Inner projections for two electrons on a 3-sphere, with screened Coulomb repulsion

Two electrons on the surface of a 3-sphere in ℝ⁴ have H = −½(∇₁² + ∇₂²) + V, with V = 50/(r + r³) along the chord r, for unit radius. E is the lowest level of symmetry ¹D°, whose states are functions of r times (x₁y₂ − x₂y₁)(z₁ − z₂) + (x₁z₂ − x₂z₁)(y₁ − y₂).

Bounds are rounded outwards (lower ones down, upper ones up). Gaps come from the printed numbers.

Write the state as f(r) times the free state with orbital momenta 1 and 2. On f, H = 11/2 + K + V, and means ⟨…⟩ have the weight r⁶(4 − r²)^(3/2) on [0, 2]. Here Krᵏ = ¼k(k + 10) rᵏ − k(k + 5) rᵏ⁻², so Kr = −6/r + (11/4)r and Kr² = −14 + 6r². Its levels are 0, 6, 14, 24, … ⟨Krᵏ⟩ = 0 and ⟨r⟩ = μ = (16384/3465)/π ≈ 1.505105 give ⟨r⁻¹⟩ = (11/24)μ, ⟨r²⟩ = 7/3, ⟨r³⟩ = (32/13)μ, ⟨r⁴⟩ = 6, ⟨r⁵⟩ = (256/39)μ, ⟨r⁶⟩ = 33/2 and ⟨r⁷⟩ = (4096/221)μ.

Schwarz's inequality gives V ≥ |g⟩⟨g|/⟨g²/V⟩ for any g. Choosing g = (K − ε)f makes this weaker repulsion solvable: it lifts as many of K's levels above ε as the quadratic form G = ⟨fg⟩ + ⟨g²/V⟩ has negative directions. Try f = 1 + (25/3)r, with Kf = −50/r + (275/12)r and 1/V = (r + r³)/50:
⟨f²⟩ = ⟨1 + (50/3)r + (625/9)r²⟩ = 1 + (50/3)μ + 4375/27 = 4402/27 + (50/3)μ
⟨f Kf⟩ = ⟨−50/r − 1250/3 + (275/12)r + (6875/36)r²⟩ = −(275/12)μ − 1250/3 + (275/12)μ + 48125/108 = 3125/108
⟨(r + r³)f²⟩ = ⟨r + (50/3)r² + (634/9)r³ + (50/3)r⁴ + (625/9)r⁵⟩ = μ + 350/9 + (20288/117)μ + 100 + (160000/351)μ = 1250/9 + (221215/351)μ
⟨(r + r³)f Kf⟩ = ⟨−50 − (1250/3)r − (325/12)r² − (8125/36)r³ + (275/12)r⁴ + (6875/36)r⁵⟩ = 875/36 + (98750/351)μ
⟨(r + r³)(Kf)²⟩ = ⟨2500/r + (625/3)r − (254375/144)r³ + (75625/144)r⁵⟩ = (6875/6)μ + (625/3)μ − (508750/117)μ + (1210000/351)μ = (318125/702)μ.
So G ≈ 42.577 − 206.03ε + 21.749ε², negative from 0.211 to 9.262. K's next level is 6, so this proves only E − 11/2 ≥ 6.

At ε = 9.06, two levels must be lifted:
f = 1 + 0.68r − 0.78r²
g = −4.08/r + 1.86 − 4.2908r + 2.3868r²
⟨fg⟩ ≈ −0.8752
⟨g²/V⟩ ≈ 0.3226;
f = 1 − 2.5r + 1.8r²
g = 15/r − 34.26 + 15.775r − 5.508r²
⟨fg⟩ ≈ ⟨15/r − 71.76 + 128.425r − 106.6135r² + 42.165r³ − 9.9144r⁴⟩ ≈ −20.15450
⟨g²/V⟩ ≈ ⟨4.5/r − 20.556 + 37.439952r − 45.47886r² + 45.465128r³ − 28.398408r⁴ + 13.131937r⁵ − 3.475548r⁶ + 0.60676128r⁷⟩ ≈ 20.15264.
G ≈ [[−0.5526, 0.000514], [0.000514, −0.00186]] is negative definite, so E − 11/2 ≥ 9.06. Bazley's projection on 1, 2, 4 and 8 of K's eigenfunctions gives 6.000, 9.042, 9.064888 and 9.064904128.

Building f from the first n of 1, r, r², …, with Rayleigh–Ritz in the same, encloses E − 11/2. Gaps are relative to V's shift of this level, about 9.06.
n | lower | upper | gap | time
2 | 8.97 | 9.30 | 3.6% | 10 ms
3 | 9.0607 | 9.0707 | 0.11% | 10 ms
4 | 9.0649011 | 9.0649057 | 5.1×10⁻⁵% | 20 ms
6 | 9.06490401 | 9.06490419 | 2.0×10⁻⁶% | 20 ms
8 | 9.06490412881 | 9.06490412907 | 2.9×10⁻⁹% | 40 ms
So 14.56490412881 ≤ E ≤ 14.56490412907.